Weighted clusters for the spin-1/2 XXZ model on the pendant-spin dice lattice, J = (1, 1, 1), Δ = 0.5

Spins 1/2 sit on the infinite dice lattice with one extra site hanging from every site. Its 2D cell has six sites (A, B1, B2, C1, C2, D), and B1(1,0) is B1 shifted by (1,0) cells. Each cell's nine bonds form three symmetry classes:
class 1, J₁ = 1: A–B1, A–B1(1,0), A–B1(0,1), A–B2, A–B2(−1,0), A–B2(0,−1) (making a connected net)
class 2, J₂ = 1: B1–C2, B2–C1 (to the pendant sites, making dimers)
class 3, J₃ = 1: A–D (to the pendant sites, making dimers)
H = Σ J (SˣᵢSˣⱼ + SʸᵢSʸⱼ + Δ SᶻᵢSᶻⱼ) counts each bond once, with Δ = 0.5 and ħ = 1. Bound the ground-state energy per site, e.

Bounds are rounded outwards (lower ones down, upper ones up). Unless stated otherwise, gaps and percentages come from the printed numbers.

Let t₁, t₂, t₃ be the means of ⟨SˣSˣ + SʸSʸ⟩ over each class and z₁, z₂, z₃ those of ⟨SᶻSᶻ⟩ over each class. Then e = t₁ + (1/3)t₂ + (1/6)t₃ + 0.5 z₁ + (1/6)z₂ + (1/12)z₃. One bond splits by its total Sᶻ, with levels −0.625, 0.375, 0.125. Term by term, e ≥ −(3/2) × 0.625 = −0.9375.

Any state bounds e from above. These repeat a unit along the given cell vectors, perhaps with commuting or disjoint gates on top, so that interval arithmetic can evaluate them on the infinite lattice.
optimized unit | repeated by | e ≤
six unentangled spins | (1,0) (0,1) | −0.375 + 10⁻⁶
six spins with 9 commuting gates exp(−iθSᶻSᶻ), one a bond, in local axes | (1,0) (0,1) | −0.4403
one 16-site and one 2-site cluster | (1,1) (1,−2) | −0.4307
one 16-site and one 8-site cluster joined by three 4-site gates | (2,0) (0,2) | −0.4411

For Anderson's cluster bound, spread one cell's total couplings, 6 for t₁, 2 for t₂, 1 for t₃, 3 for z₁, 1 for z₂ and 0.5 for z₃, over the matching terms in a cluster, to make an operator W. Averaged over its symmetry copies, ⟨W⟩ = 6e in the ground state, so e ≥ λ/6 for its lowest eigenvalue λ. The weights can be tuned, and other terms added with weights that cancel over equivalent places, since neither changes that average. These are six of 36 clusters tried with tuned weights, each the best trade-off of bound and simplicity in its size range, except V, picked as a weaker contrast:
I, a class-1 bond with four of its nine neighbours: A, B1, C2, D, A(−1,0), A(0,−1)
II, B1 with its four neighbours and three further sites: B1, A, C2, A(−1,0), A(0,−1), B2(−1,0), B2(0,−1), D
III, a class-1 bond with eight of its nine neighbours: A, B1, C2, D, B2(−1,0), B2(0,−1), A(−1,0), A(0,−1), B1(1,0), B1(0,1)
IV, a class-1 bond with its nine neighbours and one further site: A, B1, C2, D, B2, B2(−1,0), B2(0,−1), A(−1,0), A(0,−1), C1, B1(1,0), B1(0,1)
V, a class-1 hexagon with six of its 19 neighbours: A, B1, A(−1,0), B1(−1,1), A(−1,1), B1(0,1), C2, C2(0,1), C2(−1,1), D, D(−1,0), D(−1,1)
VI, a class-1 bond with its nine neighbours and three further sites: A, B1, C2, D, B2, B2(−1,0), B2(0,−1), A(−1,0), A(0,−1), C1, B1(1,0), B1(0,1), A(1,0), A(0,1)

The table has certified lower bounds on e, with the number of free weights in brackets. The gap is from a row's best bound to the best trial state's energy, relative to that energy's magnitude, 0.4411.
cluster | sites | bonds by class | equal weights | tuned weights | added pair terms | added four-site terms | gap | seconds
I | 6 | 3+1+1 | −0.5248 | −0.5114 (2) | −0.5101 (6) | −0.5101 (22) | 16% | 0.3
II | 8 | 7+1+1 | −0.5573 | −0.4940 (6) | −0.4930 (12) | −0.4927 (84) | 12% | 2
III | 10 | 9+1+1 | −0.5390 | −0.4795 (8) | −0.4755 (24) | not run | 7.8% | 1
IV | 12 | 10+2+1 | −0.5300 | −0.4722 (12) | −0.4641 (48) | not run | 5.2% | 8
V | 12 | 6+3+3 | −0.5066 | none free | none free | not run | 15% | 0.3
VI | 14 | 14+2+1 | −0.5419 | −0.4688 (6) | −0.4624 (22) | not run | 4.8% | 9
On VI, tuned weights close 73% of the gap from −0.5419 and added pair terms 6.3%. The 10 sites of III beat the 12 of V by 0.0311.

Number the sites of VI from 1 to 14. Each row's terms share its weight evenly.
for | terms | equal weight | mean in a ground state of that W | tuned weight
t₁ | 1–2, 1–5 | 6/7 | −0.125 | 3.5
t₁ | 1–6, 1–7, 1–11, 1–12 | 12/7 | −0.152 | 1.4
t₁ | 2–8, 2–9, 5–13, 5–14 | 12/7 | −0.149 | 1.4
t₁ | 6–8, 7–9, 11–13, 12–14 | 12/7 | −0.453 | −0.3
t₂ | 2–3, 5–10 | 2 | −0.451 | 2
t₃ | 1–4 | 1 | −0.413 | 1
z₁ | 1–2, 1–5 | 3/7 | −0.022 | −0.5
z₁ | 1–6, 1–7, 1–11, 1–12 | 6/7 | −0.031 | 2
z₁ | 2–8, 2–9, 5–13, 5–14 | 6/7 | −0.035 | 1.2
z₁ | 6–8, 7–9, 11–13, 12–14 | 6/7 | −0.208 | 0.3
z₂ | 2–3, 5–10 | 1 | −0.207 | 1
z₃ | 1–4 | 0.5 | −0.173 | 0.5
Equal weights let t₁ be −0.453 on 6–8 but −0.125 on the equivalent 1–2. Tuning gives these two terms the weights −0.075 and 1.8, and both means become −0.241 in a mixture of the tuned W's lowest states. For total Sᶻ = 0, 1, 2, 3, 4, W's lowest levels are −2.8129, −2.8041, −2.7712, −2.7065, −2.5946, and no other sector goes below the least of them. With these rounded weights, interval Cholesky factorization proves W ≥ −2.8130, so e ≥ −0.4689. The table's −0.4688 comes from a separate certificate, with the weights tuned to seven decimals.

That optimum still tells apart operators that the lattice makes equivalent. Added terms equalize the sets (a), (b) and (c) in turn, each the best of up to four tried, using three of the 16 further free weights.
set | added terms | mean just before its turn | weight
(a) | SˣSˣ + SʸSʸ on 2–13, 2–14, 5–8, 5–9 | −0.181 | 0.3
(a) | SˣSˣ + SʸSʸ on 6–13, 7–14, 8–11, 9–12 | −0.279 | −0.3
(b) | SˣSˣ + SʸSʸ on 2–5 | 0.180 | −0.33
(b) | SˣSˣ + SʸSʸ on 6–11, 7–12 | 0.237 | 0.33
(c) | Sᶻ₂Sᶻ₅ | −0.010 | −0.22
(c) | Sᶻ₆Sᶻ₁₁, Sᶻ₇Sᶻ₁₂ | 0.050 | 0.22
The twelve earlier weights are now 3.3, 1.83, 1.14, −0.27, 2, 1, −0.51, 2.11, 1.26, 0.14, 1, 0.5. With this rounding, W ≥ −2.7812, so e ≥ −0.4636, a gain of 0.0053. With unrounded weights, the three steps bring 49%, 24% and 27% of the gain. The table's −0.4624 comes from a separate certificate, with all 22 free weights tuned to seven decimals.

The best lower bound is the table's entry for VI with added pair terms, whose certificate isn't printed. So −0.4624 ≤ e ≤ −0.4411, which is 0.0661 to 0.0874 below the unentangled state's −0.375. Quantum Monte Carlo on 864 sites at temperature 1/40 gives an uncertified −0.4459 ± 0.0001, 77% of the way from the lower bound to the upper.
uncertified mean | optimum of cluster VI | best trial state | difference × coefficient in e
t₁ | −0.2425 | −0.2312 | 0.0113
t₂ | −0.3641 | −0.3565 | 0.0025
t₃ | −0.3068 | −0.2987 | 0.0014
z₁ | −0.0412 | −0.0338 | 0.0037
z₂ | −0.1246 | −0.1143 | 0.0017
z₃ | −0.0719 | −0.0642 | 0.0006
The last column adds up to 0.0212, which differs from cluster VI's gap of 0.0213 owing to rounding.

Retuning cluster IV, without added terms, at other values of Δ gives these bounds, beside some of its uncertified means:
Δ | e ≥ | z₁ | z₂ | z₃
−0.1 | −0.4213 | −0.03 | −0.10 | −0.05
0.1 | −0.4362 | −0.03 | −0.11 | −0.05
0.3 | −0.4530 | −0.04 | −0.12 | −0.06
0.7 | −0.4948 | −0.06 | −0.15 | −0.09
0.9 | −0.5227 | −0.08 | −0.17 | −0.12
1.3 | −0.6048 | −0.15 | −0.22 | −0.19
Used as a trial state at another Δ, the original ground state has energy e + (z₁ + (1/3)z₂ + (1/6)z₃)(Δ − 0.5), which can't be below that row's bound. Since e ≤ −0.4411, Δ = 0.9 gives z₁ + (1/3)z₂ + (1/6)z₃ ≥ (−0.5227 + 0.4411)/0.4 ≥ −0.204 and Δ = −0.1 gives z₁ + (1/3)z₂ + (1/6)z₃ ≤ (−0.4213 + 0.4411)/(−0.6) ≤ −0.033.